52 particles with the Yukawa repulsion exp(−2r)/r in a periodic 2D cell

52 identical classical particles lie in a periodic cell of area 52, which is a square. They and their images interact by v(r) = exp(−2r)/r. Enclose e₀, the least value of the energy per particle e.

Bounds, including those on the frustration, are rounded outwards (lower ones down, upper ones up). Gaps come from the printed bounds.

The edges are 7.211, 7.211, and the wave exp(2πik·x) with indices (n₁ n₂) has k² = q/52, where q = n₁² + n₂². Take Ewald's split v = s + w with s = ∫ exp(−τr²) exp(−1/τ) dτ/√(πτ) over τ > π, and let a hat denote the Fourier transform. Then e = b + ½ Σ s(r) + ½ Σ m ŵ(k). The first sum is over a particle's partners and images, averaged over particles, and the second over k ≠ 0, with m = |Σ exp(2πik·x)|²/2704. The constant is b = [ŵ(0) − w(0)]/2 = 0.36505. Both sums are nonnegative, so e₀ ≥ 0.3650.

A Bravais lattice fits if its reciprocal basis has integer indices with determinant ±52. The best found are:
basis | q | first three r (partners) | ½ Σ s | ½ Σ m ŵ | e, at most
(7 −2) (5 6) | 53, 61 | 1.01 (2), 1.083 (2), 1.144 (2) | 0.01622 | 0.01413 | 0.39540
(6 −4) (1 8) | 52, 65 | 1 (2), 1.118 (4), 1.803 (4) | 0.016403 | 0.014270 | 0.39573
(1 7) (7 −3) | 50, 58 | 0.981 (2), 1.056 (2), 1.24 (2) | 0.01815 | 0.01569 | 0.39889
(6 4) (4 −6) | 52, 52 | 1 (4), 1.414 (4), 2 (4) | 0.019292 | 0.016632 | 0.40098
None of 304 numerical descents beats the first.

Following Delsarte and Yudin, move a function g(x) = Σ g_k cos(2πk·x)/52 from the first sum to the second. Both stay nonnegative if g lies below s summed over images and g_k ≥ −ŵ(k), and the bound rises by [g₀ − g(0)]/2. Linear programs find g, and Taylor bounds on boxes prove the inequality. Gaps are relative to the 0.0304 between b and the upper bound. Unused waves have g_k = 0, so their ½ Σ m ŵ is dropped, which is listed for the best trial on the same scale. The relaxed (dual) optimum can give an unused wave an impossible m ≤ −0.002, and the first with k² < 5.5 is named.
q up to | waves | lower bound | gap | dropped | violated | seconds
17 | 56 | 0.3672 | 93% | 46% | m(3 3) = −0.82 | 0.2
34 | 108 | 0.3772 | 60% | 46% | m(6 0) = −0.013 | 0.4
58 | 184 | 0.3805 | 49% | 22% | m(8 3) = −0.20 | 0.7
116 | 364 | 0.39341 | 6.5% | under 0.1% | m(9 6) = −0.11 | 0.8
173 | 552 | 0.39381 | 5.2% | under 0.1% | m(13 3) = −0.015 | 1.1
261 | 828 | 0.39383 | 5.2% | under 0.1% | m(12 11) = −0.084 | 1.3
So 0.39383 ≤ e₀ ≤ 0.39540.

Some waves of the best certificate, with m averaged over those related by symmetry (uncertified; 0 means zero within the solvers' tolerance):
indices | number | q | k | ŵ | ŵ + g_k | m, relaxed | m, trial
(1 0) | 4 | 1 | 0.139 | 1.11 | 1.14 | 0 | 0
(1 1) | 4 | 2 | 0.196 | 0.933 | 0.958 | 0 | 0
(2 0) | 4 | 4 | 0.277 | 0.687 | 0.705 | 0 | 0
(6 2) | 8 | 40 | 0.877 | 0.0207 | 0.00724 | 0 | 0
(5 4) | 8 | 41 | 0.888 | 0.0191 | 0.00583 | 0 | 0
(6 3) | 8 | 45 | 0.930 | 0.0140 | 0.0026 | 0 | 0
(7 0) | 4 | 49 | 0.971 | 0.0102 | 0.00046 | 0 | 0
(5 5) | 4 | 50 | 0.981 | 0.00947 | 0.00063 | 0 | 0
(7 1) | 8 | 50 | 0.981 | 0.00947 | 0.00029 | 0 | 0
(6 4) | 8 | 52 | 1.000 | 0.00812 | 0.00018 | 0 | 0
(7 2) | 8 | 53 | 1.010 | 0.00753 | 0 | 0.049 | 0.25
(7 3) | 8 | 58 | 1.056 | 0.00516 | 0 | 0.28 | 0
(6 5) | 8 | 61 | 1.083 | 0.00413 | 0 | 0.22 | 0.25
(8 0) | 4 | 64 | 1.109 | 0.00331 | 0 | 0.16 | 0
(7 4) | 8 | 65 | 1.118 | 0.00307 | 0.00024 | 0 | 0
(8 1) | 8 | 65 | 1.118 | 0.00307 | 0 | 0.13 | 0
(8 2) | 8 | 68 | 1.144 | 0.00246 | 0.00029 | 0 | 0.25
(6 6) | 4 | 72 | 1.177 | 0.00184 | 0.00063 | 0 | 0
(8 3) | 8 | 73 | 1.185 | 0.00171 | 0.00088 | 0 | 0
(7 5) | 8 | 74 | 1.193 | 0.00159 | 0.00084 | 0 | 0
Over all waves, and from unrounded values, the trial's ½ Σ (ŵ + g_k) m is 26% of the gap, with 19% from (8 2), and its pairs' s − g is the rest.

The infinite triangular crystal has e = 0.393543. This cell provably frustrates it, by between 0.00028 and 0.0019 per particle.